Two charged anyons with statistics parameter 2/5 in a trap, between two solvable couplings

Two anyons in a plane gain the phase exp(iπα), α = 2/5, on exchange, and their wavefunction vanishes at contact. They have H = ½(p₁² + p₂² + r₁² + r₂²) + V in oscillator units, with V = 4/r at distance r. E is the lowest level with relative angular momentum α and an unexcited centre of mass.

Bounds are rounded outwards (lower ones down, upper ones up), and λ's fraction of the way between the solvable couplings is rounded down. Relative errors come from the printed numbers.

Write the state as f(r) times the free r^(2/5) exp(−r²/4). On f, H = 12/5 + K + V, and means ⟨…⟩ have the weight r^(9/5) exp(−r²/2). Here Krᵏ = k rᵏ − k(k + 4/5) rᵏ⁻². With V = λ/r and ε = E − 12/5, f = Σcₖrᵏ needs k(k + 4/5)cₖ = λcₖ₋₁ + (k − 2 − ε)cₖ₋₂, with c₀ = 1.

To end at degree 2 the series needs ε = 2, and then c₁ = (5/9)λ, c₂ = −5/14 + (25/252)λ² and c₃ = −(575/7182)λ + (125/14364)λ³. The largest zero of c₃, λ² = 46/5, λ ≈ 3.03315, gives the nodeless ground state f ≈ 1 + 1.685r + 0.5556r².

To end at degree 3 the series needs ε = 3, and then c₁ = (5/9)λ, c₂ = −15/28 + (25/252)λ², c₃ = −(2075/14364)λ + (125/14364)λ³ and c₄ = 25/896 − (625/49248)λ² + (625/1378944)λ⁴. The largest zero of c₄, λ² = 14 + √(3361/25), λ ≈ 5.05913, gives likewise f ≈ 1 + 2.811r + 2.003r² + 0.3960r³.

ε(λ) is concave, being a minimum of linear functions, and λ = 4 lies at least 0.47722 of the way from 3.03315 to 5.05913, so ε ≥ 2 + 0.47722 ≥ 2.477. The two exact states, used as trial states, give the tangents 2 + 0.96685 × 0.53646 ≤ 2.519 and 3 − 1.05913 × 0.45833 ≤ 2.515, whose slopes are their means of 1/r. The chord can be rescaled. Give the first problem 0.54 of the relative kinetic energy and 0.444 of the trap, and the second the rest. They use 3.03315(0.54³ × 0.444)^¼ + 5.05913(0.46³ × 0.556)^¼ ≈ 3.9998 of λ, so ε ≥ (17/5)√(0.54 × 0.444) + (22/5)√(0.46 × 0.556) − 7/5 ≥ 2.4900.

At λ = 4 itself, take ε = 2.433, the best from a scan, and stop at degree 3, working with exact coefficients and rounding only for display:
f ≈ 1 + (20/9)r + 1.1528r² + 0.12517r³
(K + V − 2.433)f ≈ 0.001490r² + 0.07097r³.
Both are positive, so Barta gives ε ≥ 2.433.
With 2.919 and degree 2:
f ≈ 1 + (20/9)r + 1.0661r²
(K + V − 2.919)f ≈ −0.0002381r − 0.9797r².
Their signs differ everywhere, so the mean energy is lower and ε ≤ 2.919.

⟨Krᵏ⟩ = 0 and ⟨r⟩ = μ = √2 Γ(19/10)/Γ(7/5) ≈ 1.532963 give ⟨r²⟩ = 14/5, ⟨r³⟩ = (19/5)μ, ⟨r⁴⟩ = 336/25, ⟨r⁵⟩ = (551/25)μ and ⟨r⁶⟩ = 11424/125. So Barta's unrounded f has ⟨f²⟩ ≈ 95.923, mean 2.433 + 0.0642394 and variance 0.0007469. The series ends at degree 4 with one change of sign at λ ≈ 3.385, where the second level is therefore at least 4, and it rises with λ, so Temple subtracts 0.0007469/(4 − 2.4972394).

Against the estimate ε ≈ 2.49683001 from 14 powers:
method | ε | relative error
chord | ≥ 2.477 | 0.79%
rescaled chord | ≥ 2.4900 | 0.27%
series of degree 3 | ≥ 2.433 | 2.6%
Temple | ≥ 2.496742 | 0.0035%
better tangent | ≤ 2.515 | 0.73%
series of degree 2 | ≤ 2.919 | 17%
mean of Barta's f | ≤ 2.49724 | 0.016%
Hence 4.896742 ≤ E ≤ 4.89724.